The transverse-field Ising model on a 7-site fragment of the simple cubic lattice, at Γ = 0.5

With Pauli matrices on 7 sites, H = C − Γ Σ Xᵢ and C = Σ J ZᵢZⱼ over 7 bonds:
J = 2 on 6–7
J = 1 on 1–3, 2–4
J = −1 on 2–6, 3–4, 4–5, 4–7
Bound the lowest energy E₀.

Bounds are rounded outwards (lower ones down, upper ones up), and the values g(b) are rounded down before they are summed. Errors come from the printed bounds.

C is least, −8, in 2 configurations, such as {1,2,6} down. So −8 − 7×0.5 = −11.5 ≤ E₀ ≤ −8. Give each site half of its bonds' energy, of size at most ½Σ|J|. Xᵢ anticommutes with that, so E₀ ≥ −2×√(0.5² + 0.5²) − 2×√(0.5² + 1²) − 2×√(0.5² + 1.5²) − √(0.5² + 2²) ≥ −8.875.

No off-diagonal element is positive, so E₀ ≥ min Hψ/ψ over configurations, for any ψ > 0 (Barta). Take ψ = r^(C/2) with r = 0.55. If flipping site i raises C by 2bᵢ, then Hψ/ψ = Σ g(bᵢ) with g(b) = −b/2 − 0.5×0.55ᵇ, which is at least −2.046 at b = 4, −1.584 at 3, −1.152 at 2, −0.775 at 1, −0.5 at 0, −0.41 at −1, −0.653 at −2, −1.506 at −3, −3.465 at −4. The worst configuration at each value of C:
C | configurations | down spins of the worst | Hψ/ψ
−8 | 2 | {1,2,6} | g(4) + 2g(3) + 2g(2) + 2g(1) ≥ −9.068
−6 | 6 | {2,6} | g(4) + 2g(3) + g(2) + g(1) + g(0) + g(−1) ≥ −8.051
−4 | 12 | {1,2,3,6} | 2g(3) + 2g(2) + g(1) + g(−1) + g(−2) ≥ −7.31
−2 | 26 | {1,2} | g(4) + g(2) + 2g(1) + g(0) + g(−1) + g(−3) ≥ −7.164
0 | 36 | {1,2,4,6} | g(3) + 2g(1) + 2g(0) + g(−1) + g(−4) ≥ −8.009
2 | 26 | {2,4,6} | g(3) + g(1) + g(0) + 2g(−1) + g(−2) + g(−4) ≥ −7.797
4 | 12 | {2,3,4} | g(2) + g(1) + g(−1) + 2g(−2) + 2g(−3) ≥ −6.655
6 | 6 | {1,2,4} | g(1) + g(0) + g(−1) + g(−2) + 2g(−3) + g(−4) ≥ −8.815
8 | 2 | {2,4} | 2g(−1) + 2g(−2) + 2g(−3) + g(−4) ≥ −8.603
So Barta's bound is E₀ ≥ −9.068.

The eigenvector certifies −8.48792 ≤ E₀ ≤ −8.48791. It has mean X ≈ 0.28, and weight ≈ 0.84 on the 2 minima of C. Optimized Barta and Rayleigh bounds, with sizes counted after symmetry, and errors from that upper end relative to the 0.48791 that it gains below −8:
  log ψ ∝ C (1 parameter): −9.055 (116%) and −8.294 (40%)
  a weight per bond (7 parameters): −8.852 (75%) and −8.380 (22%)
  + ZᵢZⱼ at distance 2 (15 parameters): −8.555 (14%) and −8.455 (6.7%)
  + all ZᵢZⱼ (21 parameters): −8.520 (6.6%) and −8.469 (3.9%)
  + any function of each bᵢ (23 parameters, 0.1 s): −8.503 (3.1%) and −8.4796 (1.7%)
Minimizing ⟨H⟩ subject only to ⟨O†O⟩ ≥ 0 needs no enumeration. It gives −8.581 (19%; 70 moments) with O spanned by 1 and single Paulis, −8.581 (19%; 115 moments) with bond ZZ too and −8.4905 (0.53%; 455 moments, 0.2 s) with all bond strings.

The two simple lower bounds at other fields, each retuned:
Γ | anticommutation ≥ | r | Barta ≥ | E₀ ≤
0.25 | −8.24 | 0.45 | −8.39 | −8.12
1 | −10.91 | 0.671 | −11.05 | −9.96
3 | −22.73 | 0.8516 | −22.75 | −21.86
10 | −70.55 | 0.9514 | −70.55 | −70.25